OH⁸⁺ at a bond length of 0.15: a moment bootstrap for the energy, and which identities to add

An electron moves around two fixed nuclei on the z axis: A, of charge 8, at z = −0.075, and B, of charge 1, at z = 0.075. Its distances are a from A and b from B. E is the ground-state energy. In atomic units, without the constant Coulomb energy between A and B,
  H = −∇²/2 + V, with V = −8/a − 1/b.
A large variational calculation gives E ≈ −37.4987 (computed), and the continuum starts at 0. The task is to prove a lower bound without a basis set.

Use the prolate spheroidal coordinates λ = 20(a + b)/3 and μ = 20(a − b)/3, and let p = λ² − μ², so that λ ≥ 1, −1 ≤ μ ≤ 1 and V = 280μ/(3p) − 120λ/p. The lowest state is unique and has no nodes, so it is a function of λ and μ. With Δ = ∇²,
  |∇λ|² = 1600(λ² − 1)/(9p), |∇μ|² = 1600(1 − μ²)/(9p), ∇λ·∇μ = 0, Δλ = 3200λ/(9p), Δμ = −3200μ/(9p).

Let ψ be the lowest state, ⟨X⟩ the mean of X with weight |ψ|², and g = ∇ ln ψ. For any function f, ⟨f(H − E)⟩ = 0, which after integrating by parts reads
  ⟨f|g|²/2 + f(V − E) − Δf/4⟩ = 0.
For any vector field Y, integrating by parts gives
  ⟨Y·g + div Y/2⟩ = 0,
where div(h∇v) = ∇h·∇v + hΔv. Here Y and ∇f must stay bounded near the charges, have no jumps, and grow at most like a power, so that no boundary term is left. The bootstrap keeps a few of these identities, forgets that they come from a wave function, and allows any probability distribution of the configuration and of g that satisfies them. The bound is the lowest energy of any allowed distribution. An identity that this distribution already satisfies can't improve it alone. One that it violates may not either, if other distributions tie with it. To prove a bound, add the identities with multipliers, so that f and Y become sums. Completing the square in g gives
  ⟨f(V − E) − Δf/4 + div Y/2 − |Y|²/(2f)⟩ ≤ 0, provided that f ≥ 0.
So if the function in these brackets is nowhere negative with E₀ in place of E, then (E − E₀)⟨f⟩ ≥ 0, and E ≥ E₀. “Proved” means that this was verified rigorously for all configurations by Bernstein subdivision. Proved bounds are rounded down, and the gaps and their percentages come from the bounds and E as printed. Limits are for ε → 0⁺, and a vanishing probability can still add to a mean that is large there. The distributions are rounded, so they meet even the kept identities only to within about 3% of their terms.

Each round scans a list of 16 simple identities for single additions, taking each f with its matching Y. It also looks for groups, by adding all the identities up to some degree and, if they gain, dropping the least useful in turn. It sets aside additions that gain too little, are numerically doubtful, or would bring more than 6 new identities or 17 in all. Of the rest it keeps the one with the largest estimate of ln(old gap/new gap)/(n + 1), even if another has a better bound. Here n is the number of identities added, and the gap is to the computed E. Any other additions shown are picked afterwards, and only if their bounds are worse and don't nearly tie. The tests on the distributions also come afterwards, and play no part in the choice.

Start with (1) and (2):
  (1) f = 1: ⟨|g|²⟩/2 + 280⟨μ/p⟩/3 − 120⟨λ/p⟩ − E = 0.
  (2) Y = ∇λ: ⟨∇λ·g⟩ + 1600⟨λ/p⟩/9 = 0.
With f = 1 and Y = 1.2∇λ, E ≥ −128 is proved, which leaves a gap of 91 to the computed E.
The allowed distribution with the lowest energy is about this one (computed), which no wave function has:
  probability 1 at λ = 1/ε + 1, μ = 0 (far away, in the midplane), with g = −1.2∇λ
  probability 2.4ε at λ = 1, μ = ε − 1 (at A), with g = −1.2∇λ

Round 1. Some of the candidate identities, tested on this distribution with E = −128:
  (3) f = λ: ⟨λ|g|²⟩/2 − 800⟨λ/p⟩/9 − 120⟨λ²/p⟩ + 280⟨λμ/p⟩/3 − E⟨λ⟩ = 0.
    Here the left side tends to +∞.
  (4) Y = λ∇λ: ⟨λ∇λ·g⟩ + 800⟨λ²/p⟩/3 − 800⟨1/p⟩/9 = 0.
    Here the left side tends to −∞.
  (5) f = μ: ⟨μ|g|²⟩/2 + 800⟨μ/p⟩/9 − 120⟨λμ/p⟩ + 280⟨μ²/p⟩/3 − E⟨μ⟩ = 0.
    Here the left side is 0 − 107 + 144 + 112 + 0 ≈ 149.
  (6) Y = μ∇λ: ⟨μ∇λ·g⟩ + 1600⟨λμ/p⟩/9 = 0.
    Here the left side is 0 − 213 ≈ −213.
  (7) Y = ∇μ: ⟨∇μ·g⟩ − 1600⟨μ/p⟩/9 = 0.
    Here the left side is 0 + 213 ≈ 213.
Adding identities to those kept so far would give (computed):
  (3) and (4): E ≥ −97
  (5) and (6): E ≥ −90
  (7): E ≥ −40
  (6): no gain (meaning under about 1% of what is left to gain)
Keep (7). With f = 1 and Y = 0.675∇λ + 0.525∇μ, E ≥ −40.5 is proved, which leaves a gap of 3.0.

Round 2. Some of the candidate identities:
  (8) Y = μ∇μ: ⟨μ∇μ·g⟩ + 800⟨1/p⟩/9 − 800⟨μ²/p⟩/3 = 0.
Adding identities to those kept so far would give (computed):
  (6): no gain
  (8): E ≥ −38.1
Keep (8). With f = 1 and Y = 0.642∇λ + (0.53 − 0.047μ)∇μ, E ≥ −38.07 is proved, which leaves a gap of 0.57.
The allowed distribution with the lowest energy is about this one (computed), which no wave function has:
  probability 0.85 at λ = 2.04, μ = −0.58 (0.11 from A), with g = −0.642∇λ − 0.557∇μ
  probability 0.15 at λ = 2.06, μ = 1 (on the axis, 0.080 from B), with g = −0.642∇λ − 0.483∇μ

Round 3. Some of the candidate identities, tested on this distribution with E = −38.07:
  (9) Y = μ²∇λ: ⟨μ²∇λ·g⟩ + 1600⟨λμ²/p⟩/9 = 0.
    Here the left side is −44.1 + 44.0 ≈ −0.1.
  (10) f = λ²: ⟨λ²|g|²⟩/2 + 800⟨1/p⟩/9 − 800⟨λ²/p⟩/3 − 120⟨λ³/p⟩ + 280⟨λ²μ/p⟩/3 − E⟨λ²⟩ = 0.
    Here the left side is 147 + 24 − 299 − 275 − 32 + 159 ≈ −276.
  (11) Y = λ²∇λ: ⟨λ²∇λ·g⟩ + 3200⟨λ³/p⟩/9 − 1600⟨λ/p⟩/9 = 0.
    Here the left side is −406 + 814 − 98 ≈ 310.
  (3) as above.
    Here the left side is 72 − 49 − 135 − 16 + 78 ≈ −50.
  (4) as above.
    Here the left side is −199 + 299 − 24 ≈ 76.
  (12) f = μ²: ⟨μ²|g|²⟩/2 − 800⟨1/p⟩/9 + 800⟨μ²/p⟩/3 − 120⟨λμ²/p⟩ + 280⟨μ³/p⟩/3 − E⟨μ²⟩ = 0.
    Here the left side is 15.5 − 23.9 + 32.3 − 29.7 + 0.3 + 16.6 ≈ 11.1.
  (13) Y = λμ∇μ: ⟨λμ∇μ·g⟩ + 800⟨λ/p⟩/9 − 800⟨λμ²/p⟩/3 = 0.
    Here the left side is 17.3 + 48.8 − 66.1 ≈ 0.0.
Adding identities to those kept so far would give (computed):
  (10) and (11): no gain
  (3) and (4): no gain
  (9) and (12): E ≥ −37.85
  (13): no gain
Keep (9) and (12). Leaving one of them out would give, for example (computed):
  (9) alone: no gain
  (12) alone: E ≥ −37.91
With f = 1 + 0.02μ² and Y = (0.639 + 0.013μ²)∇λ + (0.535 − 0.027μ)∇μ, E ≥ −37.87 is proved, which leaves a gap of 0.37.
The allowed distribution with the lowest energy is about this one (computed), which no wave function has:
  probability 0.709 at λ = 2.05, μ = −0.27 (0.13 from A), with g = −0.639∇λ − 0.542∇μ
  probability 0.21 at λ = 2.05, μ = −1 (on the axis, 0.079 from A), with g = −0.639∇λ − 0.551∇μ
  probability 0.081 at λ = 2.05, μ = 1 (on the axis, 0.079 from B), with g = −0.639∇λ − 0.498∇μ

Round 4. Some of the candidate identities, tested on this distribution with E = −37.87:
  (6) as above.
    Here the left side is 31.5 − 31.6 ≈ −0.1.
  (4) as above.
    Here the left side is −196 + 294 − 23 ≈ 75.
  (10) as above.
    Here the left side is 146 + 23 − 294 − 271 − 34 + 159 ≈ −271.
  (5) as above.
    Here the left side is −11.2 − 7.7 + 21.3 + 9.6 − 12.1 ≈ −0.1.
  (3) as above.
    Here the left side is 71 − 48 − 132 − 17 + 78 ≈ −48.
Adding identities to those kept so far would give (computed):
  (6): no gain
  (4) and (10): E ≥ −37.61
  (5) and (6): no gain
  (3) and (4): no gain
Keep (4) and (10). Leaving one of them out would give, for example (computed):
  (10) alone: no gain
With f = 1 + 0.0012λ² + 0.02μ² and Y = (0.62733 + 0.008λ + 0.011μ²)∇λ + (0.5371 − 0.0267μ)∇μ, E ≥ −37.608 is proved, which leaves a gap of 0.11.
One more round was tried, but did not end in a better proved bound.

With 8 identities, the gap is 0.12% of the first one, and 0.29% of the binding energy.